Second-order bounds on the C2–C3 π bond order in 1,4-dihydropyrrolo[3,2-b]pyrrole

1,4-Dihydropyrrolo[3,2-b]pyrrole, C₆H₆N₂, has the SMILES c1cc2[nH]ccc2[nH]1, whose order numbers its heavy atoms. It is held planar, with these (y, z) in Å and their images under (y, z) → (−y, −z): C1 (−0.04, −2.13), C2 (1.12, −1.38), C3 (0.70, −0.02), N4 (1.14, 1.29). Hydrogens lie on the outer bisectors, with C–H = 1.09 Å and N–H = 1.01 Å. Ĥ is the Coulomb Hamiltonian of 10 π electrons (46 more are frozen) in 8 orbitals: π₁² π₂² π₃² π₄² π₅² of Hartree–Fock (RHF) in cc-pVDZ, and the 3 virtual π combinations closest to the STO-3G space. Its rounded integrals define a finite-basis problem, not the continuum one. Energies are in Eh, with totals counted from E(RHF) = −339.580 Eh. The Fock levels are π₁ −0.586 (20% each on N4 and N8), π₂ −0.509 (34% each on N4 and N8), π₃ −0.366 (26% each on C2 and C6), π₄ −0.299 (24% each on N4 and N8), π₅ −0.250 (25% each on C1 and C5), π₆ 0.263 (26% each on C1 and C5), π₇ 0.365 (20% each on C2 and C6) and π₈ 0.408 (33% each on C3 and C7). Percentages are uncertified weights of orbitals on atoms and, below, of vectors in excitations i → a of the RHF determinant (only the largest are listed).

ψ is the lowest of 600 ¹Ag states (in C₂h), and A is the C2–C3 π bond order, ½(u†v + v†u) summed over spin, for their atomic p_x orbitals u and v, averaged over its C₂h images. Operators are projected on these states. Atomic orbitals are the valence STO-3G functions, projected on the active orbitals and Löwdin-orthogonalized. Enclose ⟨A⟩ in ψ with a width quadratic in the error of the trial states φ: configuration interaction truncated by excitation rank. A sharp floor under the second level may be used. Bounds are rounded outwards. Widths are taken from the printed bounds; other table entries, intermediate steps and diagnostics use unrounded values.

As exceptions, shares of the width and ratios quoted in the text come from the printed numbers. The bound s on the sine of φ's angle to ψ is rounded up.

The one-electron matrix of A has the rounded eigenvalues −0.25 (×2), 0 (×4), 0.25 (×2). Filling the unrounded ones from either end with 5 pairs gives A₋ = −1 ≤ A ≤ A₊ = 1. The second ¹Ag level (34% π₅ → π₇), rounded down, is β = 0.254. A verified Cholesky factorization of Ĥ − β plus a rank-one term proves that only ψ lies below it (this step needs the whole matrix, and is not timed below). Let E and a be the means in φ, r = (Ĥ − E)φ, σ = ‖r‖ and f = (A − a)φ. By Temple and Eckart, the sine of φ's angle to ψ is at most s = σ/√(σ² + (β − E)²).

For x ⊥ φ, subtracting [Ĥ, |x⟩⟨φ| − |φ⟩⟨x|] from A leaves ⟨A⟩ unchanged since ψ is an eigenstate (the hypervirial theorem). In φ, the mean becomes a′ = a − 2⟨r, x⟩ and the spread ρ = ‖f − Kx‖, where K is Ĥ − E projected off φ. Splitting ψ along and across φ then puts ⟨A⟩ between a′ ∓ 2sρ + s²(A∓ − a′ ∓ 2σ‖x‖), and solving Kx ≈ f removes the term linear in s.

CISDTQ has E = −0.0690 and σ = 0.01031, so s = 0.01031/√(0.01031² + 0.3230²) ≈ 0.032. It has a = 0.47620, ‖f‖ = 0.3261 and ⟨r, f⟩ = −1.40×10⁻⁵. On f, K has mean 0.53719 and root mean square 0.60322, so the best multiple is x = (0.53719/0.60322²) f = 1.48 f, with ρ = 0.3261×√(1 − (0.53719/0.60322)²) ≈ 0.148. With x minimizing ρ among m vectors f, Kf, …:
m | ms | ρ | ‖x‖ | a′ | 2sρ | lower | upper
0 | – | 0.326 | 0 | 0.47620 | 0.0208 | 0.453 | 0.498
1 | 2 | 0.148 | 0.481 | 0.47624 | 0.00946 | 0.465 | 0.487
2 | 5 | 0.0680 | 0.699 | 0.47603 | 0.00434 | 0.470 | 0.481
4 | 8 | 0.0194 | 0.786 | 0.47617 | 0.00124 | 0.4734 | 0.4780
8 | 11 | 0.00139 | 0.799 | 0.47616 | 8.84×10⁻⁵ | 0.4745 | 0.4768
16 | 16 | 7.60×10⁻⁶ | 0.799 | 0.47616 | 4.85×10⁻⁷ | 0.4746 | 0.4768

At m = 8 the bounds are 0.47616 − 8.84×10⁻⁵ − 0.00102×(1.476 + 0.016) and 0.47616 + 8.84×10⁻⁵ + 0.00102×(0.524 + 0.016). The two terms in ρ are then 7.7% of the width, against 92% at m = 0. The last x is 37% π₅ → π₇, 28% π₃ → π₆ and 12% π₃ → π₈, and its largest contributions to a′ − a are −2.0×10⁻⁵ (π₃² π₄² π₅² → π₆² π₇² π₈²), −7.5×10⁻⁶ (π₁ π₃² π₄ π₅² → π₆² π₇² π₈²) and −4.0×10⁻⁶ (π₃ π₄² π₅² → π₆ π₇² π₈²).

Diagonalization gives 0.4761, from which these errors are counted. Each row uses the first m within 15% of its best width (before clipping to A's range), and the last column divides its width by 0.0198, the distance from RHF's 0.4959 to the uncertified true 0.4761 (A₋ or A₊ marks a bound no better than that):
φ | dimension | σ | s | error of a | of the last a′ | width at m = 0 | m used | lower | upper | relative width
RHF | 1 | 0.245 | 0.694 | 0.020 | 0.014 | 1.7 | 2 | −0.6 | A₊ | 81
CISD | 72 | 0.0739 | 0.226 | 0.0017 | 0.00088 | 0.40 | 8 | 0.39 | 0.52 | 6.6
CISDT | 236 | 0.0692 | 0.212 | 0.0024 | 0.00088 | 0.37 | 8 | 0.40 | 0.51 | 5.6
CISDTQ | 461 | 0.0103 | 0.0319 | 5.0×10⁻⁵ | 1.3×10⁻⁵ | 0.045 | 8 | 0.4745 | 0.4768 | 0.12
CISDTQ5 | 572 | 0.00873 | 0.0271 | 5.1×10⁻⁵ | 1.1×10⁻⁵ | 0.038 | 8 | 0.4749 | 0.4767 | 0.091

From CISD to CISDTQ5, s falls 8.3-fold, the plain width 11-fold and the corrected one 72-fold. The RHF value, 0.49592, is first excluded by CISDTQ, and CISDTQ5 proves that correlation in this space lowers ⟨A⟩ by 0.0192 to 0.0211. Of the uncertified shift, −0.0198, changes of occupation (chiefly π₃ −0.040, π₅ −0.069, π₆ +0.074, π₇ +0.050 and π₈ +0.043) supply −0.0130. The other −0.0068 is off-diagonal, A_pq times the density matrix, with its largest terms from π₁–π₄ (2×0.121×(−0.0108) ≈ −0.0026), π₃–π₆ (2×0.108×(−0.0115) ≈ −0.0025) and π₁–π₇ (2×0.0631×(−0.0116) ≈ −0.0015).